Barta and Temple with polynomials for a Coulomb-plus-quadratic potential in a ball

(a) A particle in the unit ball, with ψ = 0 on the boundary, has H = −∇² + V with V = 2r² − 1/r (ħ²/2m = 1). E₀ is its lowest energy with angular momentum ℓ = 1. Enclose E₀.
(b) As in (a), with V = 2r² − 3/r.
(c) As in (a), with V = 2r² − 4/r.

Bounds are rounded outwards (lower ones down, upper ones up), the second level without V is rounded down, and energy variances are rounded up. Gaps and percentages come from the rounded numbers as printed.

(a) Writing ψ = rYf(r), with Y a spherical harmonic, makes f a radial function in 5 dimensions, with ∇²f = f″ + 4f′/r and weight r⁴.

If f > 0 inside, Barta's inequality gives E₀ ≥ inf U, where U = Hf/f.

For f = (1 − r)(1 − 2r/3) = 1 − 5r/3 + 2r²/3, Hf = 17/(3r) − 5 − 2r/3 + 2r² − 10r³/3 + 4r⁴/3, and
  r(3 − 2r)(U − 52/3) = 17 − 50r + 104r²/3 + 6r³ − 4r⁴ = (r − 2/3)²[(1 − r)(10/3 + 4r) + 32] + 2(r − 43/54)² + 41/1458 ≥ 0
so E₀ ≥ 52/3 > 17.333.

For f = (1 − r)(1 − r²/2) = 1 − r − r²/2 + r³/2, Hf = 3/r + 6 − 17r/2 + 3r²/2 − 2r³ − r⁴ + r⁵, and
  r(2 − r²)(U − 179/10) = 6 − 89r/5 + r² + 219r³/10 − 2r⁵ = (r − 1/2)²[r(1 − r)(4 + 2r) + 82r/5 + 119/10] + 10(r − 11/20)² ≥ 0
so E₀ ≥ 179/10 = 17.9.

Without V the second level of this sector is j² > 59, with j the second zero of the Bessel function of order 3/2. As for hydrogen, −(1/25)∇² − 1/r ≥ −(1/4)²/(1/25) = −25/16, which leaves 24/25 of the kinetic energy. As
  V + 1/r = 2r² ≥ 0
H's second level is E₁ ≥ 1416/25 − 25/16 > 55 = ρ. If E₁ ≥ ρ, then (H − E₀)(H − ρ) ≥ 0, so a state of mean energy η < ρ and variance σ² gives Temple's bounds η − σ²/(ρ − η) ≤ E₀ ≤ η.

For f = 1 − r − r²/2 + r³/2, (H − 19)f = 3/r − 13 + 21r/2 + 11r² − 23r³/2 − r⁴ + r⁵. Averaging over the normalized measure, ⟨rⁿ⟩ = 5/(n + 5). Then
  ‖f‖² = ⟨1 − 2r + 2r³ − 3r⁴/4 − r⁵/2 + r⁶/4⟩ = 1 − 5/3 + 5/4 − 5/12 − 1/4 + 5/44 = 1/33
  (f, (H − 19)f) = ⟨3/r − 16 + 22r + 17r²/2 − 137r³/4 + 41r⁴/4 + 53r⁵/4 − 25r⁶/4 − r⁷ + r⁸/2⟩ = 15/4 − 16 + 55/3 + 85/14 − 685/32 + 205/36 + 53/8 − 125/44 − 5/12 + 5/26 = 775/288288
  ‖(H − 19)f‖² = ⟨9/r² − 78/r + 232 − 207r − 979r²/4 + 524r³ − 177r⁴/2 − 300r⁵ + 525r⁶/4 + 45r⁷ − 22r⁸ − 2r⁹ + r¹⁰⟩ = 15 − 195/2 + 232 − 345/2 − 4895/28 + 655/2 − 295/6 − 150 + 2625/44 + 75/4 − 110/13 − 5/7 + 1/3 = 943/12012
so η = 19 + (775/288288)/(1/33) = 166759/8736 and σ² = (943/12012)/(1/33) − (775/8736)² < 2.59. Thus E₀ ≥ 166759/8736 − 2.59/(55 − 166759/8736) > 19.016.

So 19.016 ≤ E₀ ≤ 19.089, a gap of 0.36% of the kinetic energy (20.2). Numerically (uncertified) E₀ ≈ 19.0644. On the same scale the lower bounds 17.333, 17.900 and 19.016 miss it by 8.6%, 5.8% and 0.24%, and the upper by 0.12%.

(b) For f = (1 − r)(1 − 2r/3) = 1 − 5r/3 + 2r²/3, Hf = 11/(3r) − 5/3 − 2r + 2r² − 10r³/3 + 4r⁴/3, and
  r(3 − 2r)(U − 85/6) = 11 − 73r/2 + 85r²/3 + 6r³ − 4r⁴ = (r − 1/2)²[(1 − r)(2 + 4r) + 21/4] + (289/12)(r − 21/34)² ≥ 0
so E₀ ≥ 85/6 > 14.166.

As for hydrogen, −(1/8)∇² − 3/r ≥ −(3/4)²/(1/8) = −9/2, which leaves 7/8 of the kinetic energy. As
  V + 3/r = 2r² ≥ 0
H's second level is E₁ ≥ 413/8 − 9/2 > 47 = ρ.

For f = 1 − 7r/5 + r²/5 + r³/5, (H − 15)f = 13/(5r) − 64/5 + 84r/5 − 8r²/5 − 29r³/5 + 2r⁴/5 + 2r⁵/5. Averaging over the normalized measure, ⟨rⁿ⟩ = 5/(n + 5). Then
  ‖f‖² = ⟨1 − 14r/5 + 59r²/25 − 4r³/25 − 13r⁴/25 + 2r⁵/25 + r⁶/25⟩ = 1 − 7/3 + 59/35 − 1/10 − 13/45 + 1/25 + 1/55 = 751/34650
  (f, (H − 15)f) = ⟨13/(5r) − 411/25 + 881r/25 − 679r²/25 − 69r³/25 + 289r⁴/25 − 41r⁵/25 − 41r⁶/25 + 4r⁷/25 + 2r⁸/25⟩ = 13/4 − 411/25 + 881/30 − 97/5 − 69/40 + 289/45 − 41/50 − 41/55 + 1/15 + 2/65 = 1511/257400
  ‖(H − 15)f‖² = ⟨169/(25r²) − 1664/(25r) + 1256/5 − 2192r/5 + 7326r²/25 + 484r³/5 − 5012r⁴/25 + 544r⁵/25 + 229r⁶/5 − 148r⁷/25 − 112r⁸/25 + 8r⁹/25 + 4r¹⁰/25⟩ = 169/15 − 416/5 + 1256/5 − 1096/3 + 7326/35 + 121/2 − 5012/45 + 272/25 + 229/11 − 37/15 − 112/65 + 4/35 + 4/75 = 827/18018
so η = 15 + (1511/257400)/(751/34650) = 596357/39052 and σ² = (827/18018)/(751/34650) − (10577/39052)² < 2.05. Thus E₀ ≥ 596357/39052 − 2.05/(47 − 596357/39052) > 15.206.

So 15.206 ≤ E₀ ≤ 15.271, a gap of 0.32% of the kinetic energy (20.3). Numerically (uncertified) E₀ ≈ 15.2514. On the same scale the lower bounds 14.166 and 15.206 miss it by 5.3% and 0.22%, and the upper by 0.097%.

(c) For f = (1 − r)(1 − 2r/3) = 1 − 5r/3 + 2r²/3, Hf = 8/(3r) − 8r/3 + 2r² − 10r³/3 + 4r⁴/3, and
  r(3 − 2r)(U − 62/5) = 8 − 146r/5 + 124r²/5 + 6r³ − 4r⁴ = (r − 1/2)²[(1 − r)(2 + 4r) + 671/40] + (361/40)(r − 23/38)² ≥ 0
so E₀ ≥ 62/5 = 12.4.

As for hydrogen, −(1/6)∇² − 4/r ≥ −1²/(1/6) = −6, which leaves 5/6 of the kinetic energy. As
  V + 4/r = 2r² ≥ 0
H's second level is E₁ ≥ 295/6 − 6 > 43 = ρ.

For f = 1 − 5r/3 + 2r²/3, (H − 13)f = 8/(3r) − 13 + 19r − 20r²/3 − 10r³/3 + 4r⁴/3. Averaging over the normalized measure, ⟨rⁿ⟩ = 5/(n + 5). Then
  ‖f‖² = ⟨1 − 10r/3 + 37r²/9 − 20r³/9 + 4r⁴/9⟩ = 1 − 25/9 + 185/63 − 25/18 + 20/81 = 19/1134
  (f, (H − 13)f) = ⟨8/(3r) − 157/9 + 382r/9 − 47r² + 184r³/9 + 22r⁴/9 − 40r⁵/9 + 8r⁶/9⟩ = 10/3 − 157/9 + 955/27 − 235/7 + 115/9 + 110/81 − 20/9 + 40/99 = 34/6237
  ‖(H − 13)f‖² = ⟨64/(9r²) − 208/(3r) + 811/3 − 4766r/9 + 4649r²/9 − 1436r³/9 − 1052r⁴/9 + 856r⁵/9 − 20r⁶/3 − 80r⁷/9 + 16r⁸/9⟩ = 320/27 − 260/3 + 811/3 − 11915/27 + 23245/63 − 1795/18 − 5260/81 + 428/9 − 100/33 − 100/27 + 80/117 = 5723/162162
so η = 13 + (34/6237)/(19/1134) = 2785/209 and σ² = (5723/162162)/(19/1134) − (68/209)² < 2.01. Thus E₀ ≥ 2785/209 − 2.01/(43 − 2785/209) > 13.257.

So 13.257 ≤ E₀ ≤ 13.326, a gap of 0.34% of the kinetic energy (20.4). Numerically (uncertified) E₀ ≈ 13.3075. On the same scale the lower bounds 12.400 and 13.257 miss it by 4.4% and 0.25%, and the upper by 0.091%.